A correlation in the lattice gas on the Lieb lattice with two types of bond

The infinite Lieb lattice has sites A, B and C in each cell (x,y). With a bare letter meaning cell 0, the bonds of type 1 are the translates of A–B and A–C; those of type 2 are the translates of A–B(−1,0) and A–C(0,−1). Each site holds n = 0 or 1 particles. The Boltzmann weight has a factor (1/10)^(nᵢnⱼ) for each bond of type 1 and 6^(nᵢnⱼ) for each bond of type 2. Bound ⟨nᵢnⱼ⟩ on sites A and B(−1,0), averaged over the lattice's symmetries, in any periodic Gibbs state.

Bounds are rounded outwards (lower ones down, upper ones up), and the gaps between them come from the printed numbers.

Averaging over lattice symmetries keeps a state Gibbs. In a Gibbs state any finite set of free sites has Boltzmann probabilities given its boundary (the Dobrushin–Lanford–Ruelle equations), but the boundary's distribution is unknown. So any quantity's average lies between its least and greatest conditional mean, and terms that average to zero by symmetry may be added to it first. The tables give these conditional means, with one boundary state for each distinct row of means, and in each ⟨X⟩ is the wanted average.

Let site 0 = B be free, with the boundary 1 = A, 2 = A(1,0). Take X = n₀n₂, Y = n₁ and V = n₂. By symmetry ⟨Y⟩ = ⟨V⟩.
boundary | odds 0:1 | X | Y | V | X + (3/7)(Y − V)
00 | 1:1 | 0 | 0 | 0 | 0
01 | 1:6 | 6/7 | 0 | 1 | 3/7
10 | 10:1 | 0 | 1 | 0 | 3/7
11 | 5:3 | 3/8 | 1 | 1 | 0.375
X is least at 00 and 10, so ⟨X⟩ ≥ 0. X + (3/7)(Y − V) is greatest at 01 and 10, so ⟨X⟩ ≤ 3/7.

Let sites 0 = B(−1,0) and 1 = A be free, with the boundary 2 = A(−1,0), 3 = B, 4 = C, 5 = C(0,−1). Take X = n₀n₁, Y = n₁, V = n₂ and W = n₁n₅. By symmetry ⟨Y⟩ = ⟨V⟩ and ⟨X⟩ = ⟨W⟩.
boundary | odds 00:01:10:11 | X | Y | V | W | X − (1/16)(Y − V) + (1/2)(X − W) | X − (7/17)(Y − V) + (1/10)(X − W)
0000 | 1:1:1:6 | 2/3 | 7/9 | 0 | 0 | 0.951 | 316/765
0001 | 1:6:1:36 | 9/11 | 21/22 | 0 | 21/22 | 0.690 | 0.411
0010 | 10:1:10:6 | 2/9 | 7/27 | 0 | 0 | 0.317 | 0.138
0011 | 5:3:5:18 | 18/31 | 21/31 | 0 | 21/31 | 0.490 | 0.292
0110 | 100:1:100:6 | 2/69 | 7/207 | 0 | 0 | 137/3312 | 0.018
0111 | 50:3:50:18 | 18/121 | 21/121 | 0 | 21/121 | 0.126 | 0.075
1000 | 10:10:1:6 | 2/9 | 16/27 | 1 | 0 | 0.359 | 0.412
1001 | 10:60:1:36 | 36/107 | 96/107 | 1 | 96/107 | 0.063 | 0.323
1010 | 50:5:5:3 | 1/21 | 8/63 | 1 | 0 | 0.126 | 0.412
1011 | 50:30:5:18 | 18/103 | 48/103 | 1 | 48/103 | 0.063 | 0.366
1110 | 500:5:50:3 | 1/186 | 4/279 | 1 | 0 | 0.070 | 0.412
1111 | 250:15:25:9 | 9/299 | 24/299 | 1 | 24/299 | 0.063 | 0.404
X − (1/16)(Y − V) + (1/2)(X − W) is least at 0110, so ⟨X⟩ ≥ 137/3312. X − (7/17)(Y − V) + (1/10)(X − W) is greatest at 0000, so ⟨X⟩ ≤ 316/765.

Let sites 0 = C(0,−1), 1 = B(−1,0) and 2 = A be free, with the boundary 3 = A(0,−1), 4 = A(−1,0), 5 = B, 6 = C. Take X = (n₀n₂ + n₁n₂)/2, Y = (n₀ + n₁)/2 and V = (n₅ + n₆)/2. By symmetry ⟨Y⟩ = ⟨V⟩.
boundary | odds 000:001:010:011:100:101:110:111 | X | Y | V | X − (5/17)(Y − V) | X − (5/11)(Y − V)
0000 | 1:1:1:6:1:6:1:36 | 42/53 | 44/53 | 0 | 0.548 | 0.415
0001 | 10:1:10:6:10:6:10:36 | 42/89 | 62/89 | 1/2 | 0.414 | 0.383
0011 | 100:1:100:6:100:6:100:36 | 42/449 | 242/449 | 1 | 0.229 | 0.303
0100 | 10:10:1:6:10:60:1:36 | 69/134 | 151/268 | 0 | 0.349 | 0.259
0101 | 50:5:5:3:50:30:5:18 | 69/332 | 67/166 | 1/2 | 0.236 | 0.252
0111 | 500:5:50:3:500:30:50:18 | 69/2312 | 0.311 | 1 | 0.232 | 0.343
1100 | 100:100:10:60:10:60:1:36 | 96/377 | 107/377 | 0 | 1097/6409 | 0.126
1101 | 500:50:50:30:50:30:5:18 | 48/733 | 103/733 | 1/2 | 0.1712 | 0.229
1111 | 2500:25:250:15:250:15:25:9 | 24/3089 | 0.096795 | 1 | 0.273 | 0.41832
X − (5/17)(Y − V) is least at 1100, so ⟨X⟩ ≥ 1097/6409. X − (5/11)(Y − V) is greatest at 1111, so ⟨X⟩ ≤ 0.4184.

Using every such identity gives a linear program for the boundary states' probabilities. Each row below adds one set of free sites, which replaces any that it contains. Gaps are relative to |⟨nᵢnⱼ⟩|, which is 0.317 at the last row's midpoint.
region added | unknowns | ⟨nᵢnⱼ⟩ ≥ | ⟨nᵢnⱼ⟩ ≤ | gap | time
each single site | 14 | 0.146 | 0.429 | 89% | <0.01 s
B(−1,0), A | 16 | 0.237 | 0.396 | 50% | <0.01 s
A, B | 32 | 0.240 | 0.392 | 48% | 0.01 s
C(0,−1), B(−1,0), A | 26 | 0.254 | 0.383 | 41% | <0.01 s
B(−1,0), A, B | 26 | 0.256 | 0.378 | 38% | <0.01 s
C(0,−1), B(−1,0), A, B | 16 | 0.281 | 0.378 | 31% | <0.01 s
C(0,−1), B(−1,0), A, B, C | 10 | 0.288 | 0.378 | 28% | <0.01 s
C(0,−1), B(−1,0), A, C, B(−1,1), A(0,1) | 74 | 0.290 | 0.349 | 19% | 0.03 s
C(0,−1), B(−1,0), A, B, C, B(−1,1), A(0,1) | 64 | 0.294 | 0.341 | 15% | 0.03 s
C(0,−1), B(−1,0), A, B, C, B(−1,1), A(0,1), B(0,1) | 64 | 0.298 | 0.336 | 12% | 0.06 s

In row 10, the range is [0.033, 0.693] from one region and its own symmetries alone, [0.293, 0.349] with identities between single sites and [0.296, 0.338] with those between pairs. With the weight (1/10)^(nᵢnⱼ) changed to w^(nᵢnⱼ), row 10 gives [0.260, 0.319] at w = 1/20, [0.348, 0.367] at w = 1/6 and [0.410, 0.416] at w = 1/4.